Ising model on the rectangular lattice, with J₁, J₂, J₃, J₄, J₇ and J₇′

The infinite rectangular lattice consists of the integer points (x, y), with metric R² = x² + 2y². Each site has a spin σ = ±1, and H = Σ J σᵢσⱼ, counting each pair once, with couplings labelled by symmetry class.

class | R² | example | pairs per site
1 | 1 | (0,0) to (1,0) | 1
2 | 2 | (0,0) to (0,1) | 1
3 | 3 | (0,0) to (1,1) | 2
4 | 4 | (0,0) to (2,0) | 1
7 | 9 | (0,0) to (1,2) | 2
7′ | 9 | (0,0) to (3,0) | 1

Bound the ground-state energy per site, E₀, for (J₁, J₂, J₃, J₄, J₇, J₇′) = (10, 6, 3, 10, 4, −10), (−3, 2, 1, 1, −2, 3), (−20, −3, −6, 3, 2, 8), (5, 1, 2, 1, −1, 1), (−10, −3, 9, 10, −3, 11), (20, −14, −15, 14, 15, −16), (8, 4, 3, 7, 2, −2) and (10, 9, 1, 6, −5, −5).

With spatial averages C = ⟨σᵢσⱼ⟩, the energy per site is E = J₁C₁ + J₂C₂ + 2J₃C₃ + J₄C₄ + 2J₇C₇ + J₇′C₇′. An inequality that holds in every state of a small cluster can be averaged over all the cluster's symmetry images. That makes it a linear constraint on these moments in any configuration, periodic or not. Below, a, b, c, … are the values on a cluster's sites, in order, and brackets give the classes of their pairs. Each step adds a constraint that the last optimum violates, and minimizes E again. The steps were picked from a wider search, with the final certificate known.

For (10, 6, 3, 10, 4, −10), E = 10C₁ + 6C₂ + 6C₃ + 10C₄ + 8C₇ − 10C₇′. Term by term, E ≥ −50 at the moments (C₁, C₂, C₃, C₄, C₇, C₇′) = (−1, −1, −1, −1, −1, 1).
On the triangle a (0,0), b (0,1), c (1,2) [ab in class 2; bc in 3; ac in 7], ⟨(a+b+c)²⟩ = 3 + 2C₂ + 2C₃ + 2C₇ ≥ 1, as the sum is odd, so L₁ = 1 + C₂ + C₃ + C₇ ≥ 0. It was −2 at the last optimum; now linear programming gives E ≥ −38 at (−1, −1, 1, −1, −1, 1).
On the straight row a (0,0), b (1,0), c (2,0) [ab, bc in 1; ac in 4], (a+b+c)² ≥ 1 gives L₂ = 1 + 2C₁ + C₄ ≥ 0. It was −2; now E ≥ −28 at (0, −1, 1, −1, −1, 1).
On (0,0), (1,0), (3,0) [ab in 1; bc in 4; ac in 7′], (b+c−a)² ≥ 1 gives L₃ = 1 − C₁ + C₄ − C₇′ ≥ 0. It was −1; now E ≥ −74/3 at (−1/3, −1, 1, −1/3, −1, 1).
On (0,0), (2,0), (1,2) [ab in 4; ac, bc in 7], (a+b+c)² ≥ 1 gives L₄ = 1 + C₄ + 2C₇ ≥ 0. It was −4/3; now E ≥ −70/3 at (−1/3, −1, 1/3, −1/3, −1/3, 1).
The certificate is E + 70/3 = 6L₁ + (19/3)L₂ + (8/3)L₃ + L₄ + (22/3)(1 − C₇′), in which no term is negative. From above, a search of periodic cells suggests σ = −1 only where 2x + 3y ≡ 0, 1, 2 mod 6 (6-site cell). Per cell 4 of 6, 6 of 6, 4 of 12, 4 of 6, 8 of 12 and 0 of 6 pairs are antiparallel, which matches the optimum, so E₀ = −70/3.
Relative to the ordering energy (a uniformly random configuration’s energy minus this one’s), 70/3, the gap went 114%, 63%, 20%, 5.7%, 0, and dropping one constraint reopens it to 34% (L₁), 54% (L₂), 11% (L₃) or 5.7% (L₄). For general couplings the multipliers are 2J₃ on L₁, (J₁ + J₃ + J₄ − J₇)/3 on L₂, (2J₃ + 2J₄ − J₁ − 2J₇)/3 on L₃, J₇ − J₃ on L₄, J₂ − 2J₃ on (1 + C₂) and (J₁ − 2J₃ − 2J₄ + 2J₇ − 3J₇′)/3 on (1 − C₇′). Varying J₄ alone, the proof holds for 6 ≤ J₄ ≤ 21. Above 21 the structure is beaten by σ = −1 only where x + 2y ≡ 0, 1 mod 4 (4-site cell), with moments (0, −1, 0, −1, 0, 0).

For (−3, 2, 1, 1, −2, 3), E = −3C₁ + 2C₂ + 2C₃ + C₄ − 4C₇ + 3C₇′. With L₁ to L₄, E ≥ −15 at (1, −1, −1, −1, 1, −1).
On the sites of L₄, (a+b−c)² ≥ 1 gives L₅ = 1 + C₄ − 2C₇ ≥ 0. It was −2; now E ≥ −13 at (1, −1, −1, 1, 1, −1).
On the sites of L₃, (a−b+c)² ≥ 1 gives L₆ = 1 − C₁ − C₄ + C₇′ ≥ 0. It was −2; now E ≥ −9 at (1, −1, 0, −1, 0, −1).
On (0,0), (1,0), (0,1) [ab in 1; ac in 2; bc in 3], (a−b+c)² ≥ 1 gives L₇ = 1 − C₁ + C₂ − C₃ ≥ 0. It was −1, but (1, −1/2, −1/2, −1, 0, −1) still reaches −9.
On (0,0), (2,0), (1,1) [ac, bc in 3; ab in 4], (a+b+c)² ≥ 1 gives L₈ = 1 + 2C₃ + C₄ ≥ 0. It was −1; now E ≥ −25/3 at (1/3, −1, −1/3, −1/3, 1/3, −1).
The certificate is E + 25/3 = 2L₅ + (7/3)L₆ + (2/3)L₇ + (4/3)L₈ + (4/3)(1 + C₂) + (2/3)(1 + C₇′). Take σ = −1 only where x + 3y ≡ 0, 1, 2 mod 6 (6-site cell). Per cell 2 of 6, 6 of 6, 8 of 12, 4 of 6, 4 of 12 and 6 of 6 pairs are antiparallel, which matches the optimum, so E₀ = −25/3.
Relative to the ordering energy, 25/3, the gap went 80%, 56%, 8.0%, 8.0%, 0, and dropping one constraint reopens it to 32% (L₅), 56% (L₆), 8.0% (L₇) or 8.0% (L₈). The simpler choice of σ = −1 only where y ≡ 0 mod 2 (2-site cell) has moments (1, −1, −1, 1, 1, 1), so the certificate's nonzero term is 1 + C₇′ = 2, and it lies (2/3)·2 = 4/3 above the lower bound.

For (−20, −3, −6, 3, 2, 8), E = −20C₁ − 3C₂ − 12C₃ + 3C₄ + 4C₇ + 8C₇′. With L₁ to L₈, E ≥ −46 at (1, 1, 1, −1, 0, −1).
On the sites of L₂, (a−b+c)² ≥ 1 gives L₉ = 1 − 2C₁ + C₄ ≥ 0. It was −2; now E ≥ −32 at (1/3, 1, 1, −1/3, −1/3, −1).
On the sites of L₈, (a+b−c)² ≥ 1 gives L₁₀ = 1 − 2C₃ + C₄ ≥ 0. It was −4/3; now E ≥ −28 at (1, 1, 1, 1, −1, 1).
On the sites of L₁, (a−b+c)² ≥ 1 gives L₁₁ = 1 − C₂ − C₃ + C₇ ≥ 0. It was −2; now E ≥ −22 at (1/2, 0, 1/2, 0, −1/2, −1/2).
The certificate is E + 22 = (1/2)L₄ + 8L₆ + 6L₉ + (9/2)L₁₀ + 3L₁₁. Take σ = −1 only where x − y ≡ 0, 1, 2 mod 6 (6-site cell). Per cell 2 of 6, 2 of 6, 4 of 12, 4 of 6, 8 of 12 and 6 of 6 pairs are antiparallel, and the moments are (1/3, 1/3, 1/3, −1/3, −1/3, −1), so E₀ = −22.
Relative to the ordering energy, 22, the gap went 109%, 45%, 27%, 0, and dropping one constraint reopens it to 3.0% (L₄), 64% (L₆), 55% (L₉), 24% (L₁₀) or 27% (L₁₁). The simpler choice of σ = +1 everywhere has moments (1, 1, 1, 1, 1, 1), so the certificate's nonzero term is L₄ = 4, and it lies (1/2)·4 = 2 above the lower bound.

For (5, 1, 2, 1, −1, 1), E = 5C₁ + C₂ + 4C₃ + C₄ − 2C₇ + C₇′. With L₁ to L₁₁, E ≥ −12 at (−1, −1, −1, 1, 1, −1).
On the sites of L₇, (a+b+c)² ≥ 1 gives L₁₂ = 1 + C₁ + C₂ + C₃ ≥ 0. It was −2; now E ≥ −10 at (−1, 1, −1, 1, 1, −1).
On the sites of L₁, (b+c−a)² ≥ 1 gives L₁₃ = 1 − C₂ + C₃ − C₇ ≥ 0. It was −2; now E ≥ −7 at (−1, 0, 0, 1, 1, −1).
The certificate is E + 7 = L₂ + (5/2)L₁₂ + (3/2)L₁₃ + (1/2)(1 + C₁) + (1/2)(1 − C₇) + (1 + C₇′). Take σ = −1 only where 2x + y ≡ 0, 1 mod 4 (4-site cell). Per cell 4 of 4, 2 of 4, 4 of 8, 0 of 4, 0 of 8 and 4 of 4 pairs are antiparallel, which matches the optimum, so E₀ = −7.
Relative to the ordering energy, 7, the gap went 71%, 43%, 0, and dropping one constraint reopens it to 14% (L₂), 71% (L₁₂) or 43% (L₁₃). As C₄ = 1 + L₂ − 2(1 + C₁), and C₄ ≤ 1 always, any configuration within ε of E₀ has 1 − 4ε ≤ C₄ ≤ 1.

For (−10, −3, 9, 10, −3, 11), E = −10C₁ − 3C₂ + 18C₃ + 10C₄ − 6C₇ + 11C₇′. With L₁ to L₁₃, E ≥ −80/3 at (1/3, 1/3, −1/3, −1/3, 1/3, −1).
On a (−1,0), b (0,0), c (1,0), d (2,0), e (0,1), f (1,1) [ab, bc, cd, ef in 1; be, cf in 2; ae, bf, ce, df in 3; ac, bd in 4; af, de in a further class 5, with R² = 6; ad in 7′], ⟨(a+b−c+2d−e+2f)²⟩ = 12 − 8C₁ − 6C₂ + 12C₃ + 2C₄ + 4C₇′, so L₁₄ = 6 − 4C₁ − 3C₂ + 6C₃ + C₄ + 2C₇′ ≥ 0. It was −2/3; now E ≥ −26 at (1/3, 1/9, −1/3, −1/3, 1/3, −1).
On a (−1,0), b (0,0), c (1,0), d (2,0), e (0,1), f (1,1), add these lines, whose means follow the arrows:
  −(ab + cd) − 2(bc + ef) → −6C₁
  −2(be + cf) → −4C₂
  2(ae + bf + ce + df) → 8C₃
  ac + bd → 2C₄
  2ad → 2C₇′
Over 2⁶ states the least sum is −6, so L₁₅ = 3 − 3C₁ − 2C₂ + 4C₃ + C₄ + C₇′ ≥ 0. It was −8/9; now E ≥ −74/3 at (1/3, −1/3, −1/3, −1/3, 1/3, −1).
The certificate is E + 74/3 = 3L₅ + (13/6)L₆ + 6L₈ + (5/3)L₉ + (3/2)L₁₅ + (22/3)(1 + C₇′). Take σ = −1 only at (−1,0), (0,0), (1,0), (−1,1), (3,1), (4,1), with periods (0,2), (6,0) (12-site cell). Per cell 4 of 12, 8 of 12, 16 of 24, 8 of 12, 8 of 24 and 12 of 12 pairs are antiparallel, which matches the optimum, so E₀ = −74/3.
Relative to the ordering energy, 74/3, the gap went 8.1%, 5.4%, 0, and dropping one constraint reopens it to 16% (L₅), 7.0% (L₆), 16% (L₈), 5.4% (L₉) or 5.4% (L₁₅). For general couplings the multipliers are −J₇ on L₅, (5J₂ + 4J₃ − 2J₁ − 4J₄ − 4J₇)/6 on L₆, J₂ + J₃ on L₈, (J₂ + J₄ + J₇ − J₁ − J₃)/3 on L₉, −J₂/2 on L₁₅ and (J₁ − J₂ − 2J₃ + 2J₄ + 2J₇ + 3J₇′)/3 on (1 + C₇′). Varying J₃ alone, the proof holds for 23/4 ≤ J₃ ≤ 14.

For (20, −14, −15, 14, 15, −16), E = 20C₁ − 14C₂ − 30C₃ + 14C₄ + 30C₇ − 16C₇′. With L₁ to L₁₅, E ≥ −68 at (−1, −1, 1, 1, −1, 1).
On the sites of L₃, (a+b−c)² ≥ 1 gives L₁₆ = 1 + C₁ − C₄ − C₇′ ≥ 0. It was −2; now E ≥ −52 at (−1/3, 1/3, 1/3, −1/3, −1/3, 1).
On a (0,−1), b (−1,0), c (0,0), d (1,0), e (2,0), f (1,1) [bc, cd, de in 1; ac, df in 2; ab, ad, cf, ef in 3; bd, ce in 4; ae, bf in 5; af in 7; be in 7′], ⟨(c+d+2e−a−b−2f)²⟩ = 12 + 4C₁ − 6C₂ − 12C₃ + 2C₄ + 4C₇ − 4C₇′, so L₁₇ = 6 + 2C₁ − 3C₂ − 6C₃ + C₄ + 2C₇ − 2C₇′ ≥ 0. It was −2/3; now E ≥ −440/9 at (−1/3, 1/9, 1/3, −1/3, −1/3, 1).
On (0,0), (3,0), (1,1) [ac in 3; bc in 5; ab in 7′], (b+c−a)² ≥ 1 gives 1 − C₃ − C₇′ + C₅ ≥ 0. On a (0,0), b (2,0), c (0,1), d (1,1), e (1,2) [cd in 1; ac, de in 2; ad, bd, ce in 3; ab in 4; bc in 5; ae, be in 7], ⟨(a+b−c−d+e)²⟩ = 5 + 2C₁ − 4C₂ − 6C₃ + 2C₄ + 4C₇ − 2C₅ ≥ 1, so 2 + C₁ − 2C₂ − 3C₃ + C₄ + 2C₇ − C₅ ≥ 0. Adding these two cancels C₅ and leaves L₁₈ = 3 + C₁ − 2C₂ − 4C₃ + C₄ + 2C₇ − C₇′ ≥ 0. It was −8/9; now E ≥ −128/3 at (−1/3, −1/3, 1/3, −1/3, −1/3, 1).
The certificate is E + 128/3 = (11/3)L₂ + 8L₄ + L₁₀ + (17/3)L₁₆ + 7L₁₈ + (10/3)(1 − C₇′). Take σ = −1 only where 2x + 3y ≡ 0, 1 mod 6 (6-site cell). Per cell 4 of 6, 4 of 6, 4 of 12, 4 of 6, 8 of 12 and 0 of 6 pairs are antiparallel, which matches the optimum, so E₀ = −128/3.
Relative to the ordering energy, 128/3, the gap went 59%, 22%, 15%, 0, and dropping one constraint reopens it to 17% (L₂), 22% (L₄), 1.0% (L₁₀), 22% (L₁₆) or 15% (L₁₈). As C₁ = −1/3 + (1/3)L₂ + (1/3)L₁₆ − (1/3)(1 − C₇′), any configuration within ε of E₀ has −1/3 − (1/10)ε ≤ C₁ ≤ −1/3 + (1/11)ε.

For (8, 4, 3, 7, 2, −2), E = 8C₁ + 4C₂ + 6C₃ + 7C₄ + 4C₇ − 2C₇′. With L₁ to L₁₈, E ≥ −35/3 at (−1/3, −1/3, −1/3, −1/3, −1/3, 1).
On the sites of L₁₄, ⟨(b+c+2d+e+2f−a)²⟩ = 12 + 8C₁ + 6C₂ + 12C₃ + 2C₄ − 4C₇′, so L₁₉ = 6 + 4C₁ + 3C₂ + 6C₃ + C₄ − 2C₇′ ≥ 0. It was −2/3; now E ≥ −23/2 at (−1/4, −1/2, −1/4, −1/2, −1/4, 3/4).
On (0,0), (3,0), (1,1) [ac in 3; bc in 5; ab in 7′], (a−b+c)² ≥ 1 gives 1 + C₃ − C₇′ − C₅ ≥ 0. On a (0,0), b (1,0), c (2,0), d (0,1), e (1,1) [ab, bc, de in 1; ad, be in 2; ae, bd, ce in 3; ac in 4; cd in 5], ⟨(a+b+c+d+e)²⟩ = 5 + 6C₁ + 4C₂ + 6C₃ + 2C₄ + 2C₅ ≥ 1, so 2 + 3C₁ + 2C₂ + 3C₃ + C₄ + C₅ ≥ 0. Adding these two cancels C₅ and leaves L₂₀ = 3 + 3C₁ + 2C₂ + 4C₃ + C₄ − C₇′ ≥ 0. It was −1; now E ≥ −11 at (0, −1, 0, −1, 0, 0).
The certificate is E + 11 = 2L₂ + (1/2)L₃ + 2L₄ + (3/2)L₂₀ + (1 + C₂) + (1 + C₄). Take σ = −1 only where x + 2y ≡ 0, 1 mod 4 (4-site cell). Per cell 2 of 4, 4 of 4, 4 of 8, 4 of 4, 4 of 8 and 2 of 4 pairs are antiparallel, which matches the optimum, so E₀ = −11.
Relative to the ordering energy, 11, the gap went 6.1%, 4.5%, 0, and dropping one constraint reopens it to 18% (L₂), 6.1% (L₄) or 4.5% (L₂₀). Dropping just L₃ costs nothing. For general couplings the multipliers are (J₁ − 2J₃ − J₇′)/2 on L₂, (−J₃ − 2J₇′)/2 on L₃, J₇ on L₄, J₃/2 on L₂₀, J₂ − J₃ on (1 + C₂) and (2J₃ + 2J₄ + 3J₇′ − J₁ − 2J₇)/2 on (1 + C₄). Varying J₇ alone, the proof holds for 0 ≤ J₇ ≤ 3. Above 3 the structure is beaten by σ = −1 only where 2x + 3y ≡ 0, 1, 2 mod 6 (6-site cell), with moments (−1/3, −1, 1/3, −1/3, −1/3, 1).

For (10, 9, 1, 6, −5, −5), E = 10C₁ + 9C₂ + 2C₃ + 6C₄ − 10C₇ − 5C₇′. With L₁ to L₂₀, E ≥ −22 at (−1/3, −1, 1/3, −1/3, 1/3, 1).
On the sites of L₁, (a+b−c)² ≥ 1 gives L₂₁ = 1 + C₂ − C₃ − C₇ ≥ 0. It was −2/3; now E ≥ −166/9 at (−1/3, −5/9, 1/9, −1/3, 1/3, 1).
On a (−1,0), b (0,0), c (1,0), d (2,0), e (0,1), f (1,1), g (0,2), k (1,2), add:
  2(bc + gk) + ab + cd → 6C₁
  2(be + cf + eg + fk) → 8C₂
  ac + bd → 2C₄
  −2(ag + bk + cg + dk) → −8C₇
  −2ad → −2C₇′
Over 2⁸ states the least sum is −10, so L₂₂ = 5 + 3C₁ + 4C₂ + C₄ − 4C₇ − C₇′ ≥ 0. It was −8/9; now E ≥ −50/3 at (−1/3, −1/3, 0, −1/3, 1/3, 1).
The certificate is E + 50/3 = (5/3)L₂ + (5/6)L₃ + L₅ + (1/2)L₂₀ + 2L₂₂ + (5/3)(1 − C₇′). Take σ = −1 only where 2x − y ≡ 0, 1, 4 mod 6 (6-site cell). Per cell 4 of 6, 4 of 6, 6 of 12, 4 of 6, 4 of 12 and 0 of 6 pairs are antiparallel, which matches the optimum, so E₀ = −50/3.
Relative to the ordering energy, 50/3, the gap went 32%, 11%, 0, and dropping one constraint reopens it to 8.0% (L₂), 3.6% (L₃), 4.8% (L₅), 2.7% (L₂₀) or 11% (L₂₂). For general couplings the multipliers are (2J₁ − J₂ − 3J₃ + 2J₄ + 2J₇)/6 on L₂, (5J₂ + 8J₄ + 8J₇ − 4J₁ − 3J₃)/12 on L₃, (J₃ − J₂ − 2J₇)/2 on L₅, J₃/2 on L₂₀, (J₂ − J₃)/4 on L₂₂ and (J₁ − 2J₂ − 2J₄ − 2J₇ − 3J₇′)/3 on (1 − C₇′). Varying J₂ alone, the proof holds for 7 ≤ J₂ ≤ 11. Above 11 the structure is beaten by σ = −1 only where 2x + 3y ≡ 0, 1, 2 mod 6 (6-site cell), with moments (−1/3, −1, 1/3, −1/3, −1/3, 1).

The searches whose results were kept took 0.9 s.